Certifying the spin gap of a C₁₄H₁₂ hydrocarbon with two hexagons in the Hubbard model

The molecule is C₁₄H₁₂, with the SMILES C=C1C=CC2=C(C1=C)C(=C)C(=C)C=C2. Its 14 carbons, numbered in that order, have one π orbital each, and the 15 bonds are 1–2–…–8, 9–10, 11–12, 13–14, 2–7, 5–14, 6–9, 9–11 and 11–13. The Hamiltonian is H = −Σ tᵢⱼhᵢⱼ + U Σ nᵢ↑nᵢ↓, where hᵢⱼ = Σσ (c†ᵢσ cⱼσ + h.c.) hops along a bond. The hopping tᵢⱼ is 1.1 on 1–2, 3–4, 5–6, 7–8, 9–10, 11–12 and 13–14, and 0.9 on the other bonds, with U = 3.

For 14 π electrons in this finite lattice model, E(M) is the lowest energy with Sᶻ = M, that is, with total spin at least M. Is the ground state a singlet, and by what margin?

Bounds are rounded outwards (lower ones down, upper ones up). Gaps and percentages come from the rounded numbers.

The Hückel levels are ±2.3773, ±1.9072, ±1.4924, ±1.3124, ±1.1000, ±0.6344 and ±0.3144, so 14 free electrons close a shell below a gap of 0.6288. Atom by atom, the frontier orbitals are (0.35, 0.10, −0.28, −0.16, 0.28, 0.34, −0.11, −0.39, −0.11, −0.39, 0.10, 0.35, −0.28, −0.16) at −0.3144 and (0.35, −0.10, −0.28, 0.16, 0.28, −0.34, −0.11, 0.39, −0.11, 0.39, −0.10, 0.35, −0.28, 0.16) at 0.3144. Atoms 1, 3, 5, 7, 9, 12 and 13 form one sublattice, against seven in the other, so Lieb's theorem gives S = 0, but not the size of the gap.

Free electrons have −18.28 at M = 0 and −17.65 at M = 1. With the interaction, matrix-product states of bond dimension 200 give E(0) ≤ −10.295 and E(1) ≤ −9.836.

The trial states suggest Δ = E(1) − E(0) ≈ 0.459, but a positive lower bound on Δ needs a lower bound on E(1) above −10.295. We minimize ⟨H⟩ over moments for which ⟨A†B⟩ is a positive semidefinite matrix, and verify the dual solution in interval arithmetic. The sector enters as ⟨A†Z⟩ = 0 for Z = Σnᵢ − 14 and, for M = 1, the total Sᶻ − 1. Moments are averaged over particle–hole conjugation and the symmetry (1↔12, 2↔11, 3↔13, 4↔14, 7↔9, 8↔10). Rung 0 draws A and B from 1, cᵢσ, nᵢ, nᵢ↑nᵢ↓, cᵢ↑cᵢ↓ and the spins Sᵢ, and each later rung adds a family, all together with adjoints, spin-rotated images and i ↔ j.

rung | added | moments | seconds | E(0) ≥ | E(1) ≥ | Δ ≥ | Δ ≤
0 | – | 229 and 402 | 0.4 | −18.277 | −17.648 | −7.353 | 8.441
1 | nᵢ↓cᵢ↑ on the 14 atoms | 296 and 543 | 0.5 | −11.202 | −10.864 | −0.569 | 1.366
2 | Sᶻᵢcⱼ↑ + S⁻ᵢcⱼ↓ on the 15 bonds | 571 and 1132 | 2.5 | −10.682 | −10.326 | −0.031 | 0.846
3 | Sᶻᵢcₖ↑ + S⁻ᵢcₖ↓ on the 22 pairs i, k two bonds apart | 1338 and 2731 | 17 | −10.497 | −10.201 | 0.094 | 0.661
4 | c†ᵢσ cⱼσ′ and cᵢσ cⱼσ′ on the 15 bonds | 1694 and 3487 | 30 | −10.489 | −10.183 | 0.112 | 0.653

Rung 3 is the first to prove Δ > 0, and the last bracket is 118% as wide as the expected gap. So the ground state is a singlet, and these bounds put every other spin at least 0.112 higher. The differences of each rung's two lower bounds, 0.338, 0.356, 0.296 and 0.306 from rung 1 on, are only estimates. At rung 2, a rotation-invariant mixture with only ⟨S²⟩ ≥ 2 has 571 moments and gives E(1) ≥ −10.682, a loss of 0.356.

Some uncertified moments at rung 4, beside the symmetry-averaged trial states', are:

moment | M = 0, optimum | M = 0, trial | M = 1, optimum | M = 1, trial
⟨Sᶻ₁⟩ | 0.000 | 0.000 | 0.164 | 0.151
⟨Sᶻ₂⟩ | 0.000 | 0.000 | −0.004 | −0.017
⟨Sᶻ₃⟩ | 0.000 | 0.000 | 0.072 | 0.093
⟨Sᶻ₄⟩ | 0.000 | 0.000 | 0.022 | −0.0003
⟨Sᶻ₅⟩ | 0.000 | 0.000 | 0.059 | 0.089
⟨Sᶻ₆⟩ | 0.000 | 0.000 | 0.100 | 0.122
⟨Sᶻ₇⟩ | 0.000 | 0.000 | −0.012 | −0.022
⟨Sᶻ₈⟩ | 0.000 | 0.000 | 0.178 | 0.190
⟨h₁₂⟩ | 1.411 | 1.463 | 1.254 | 1.306
⟨h₂₃⟩ | 0.725 | 0.658 | 0.822 | 0.782
⟨h₂₇⟩ | 0.655 | 0.624 | 0.729 | 0.684
⟨h₃₄⟩ | 1.447 | 1.492 | 1.333 | 1.333
⟨h₄₅⟩ | 0.756 | 0.690 | 0.857 | 0.870
⟨h₅₆⟩ | 1.256 | 1.343 | 1.056 | 0.965
⟨h₆₇⟩ | 0.731 | 0.651 | 0.818 | 0.824
⟨h₇₈⟩ | 1.405 | 1.464 | 1.257 | 1.264

For other values of U the first rungs give these lower bounds on Δ.

U | E(0) ≤ | E(1) ≤ | difference | rung 1 | rung 2
1 | −15.063 | −14.510 | 0.553 | 0.280 | 0.412
2 | −12.415 | −11.911 | 0.504 | −0.184 | 0.174
4 | −8.640 | −8.222 | 0.418 | −0.832 | −0.188
8 | −4.985 | −4.718 | 0.267 | −1.038 | −0.362
16 | −2.605 | −2.463 | 0.142 | −0.713 | −0.257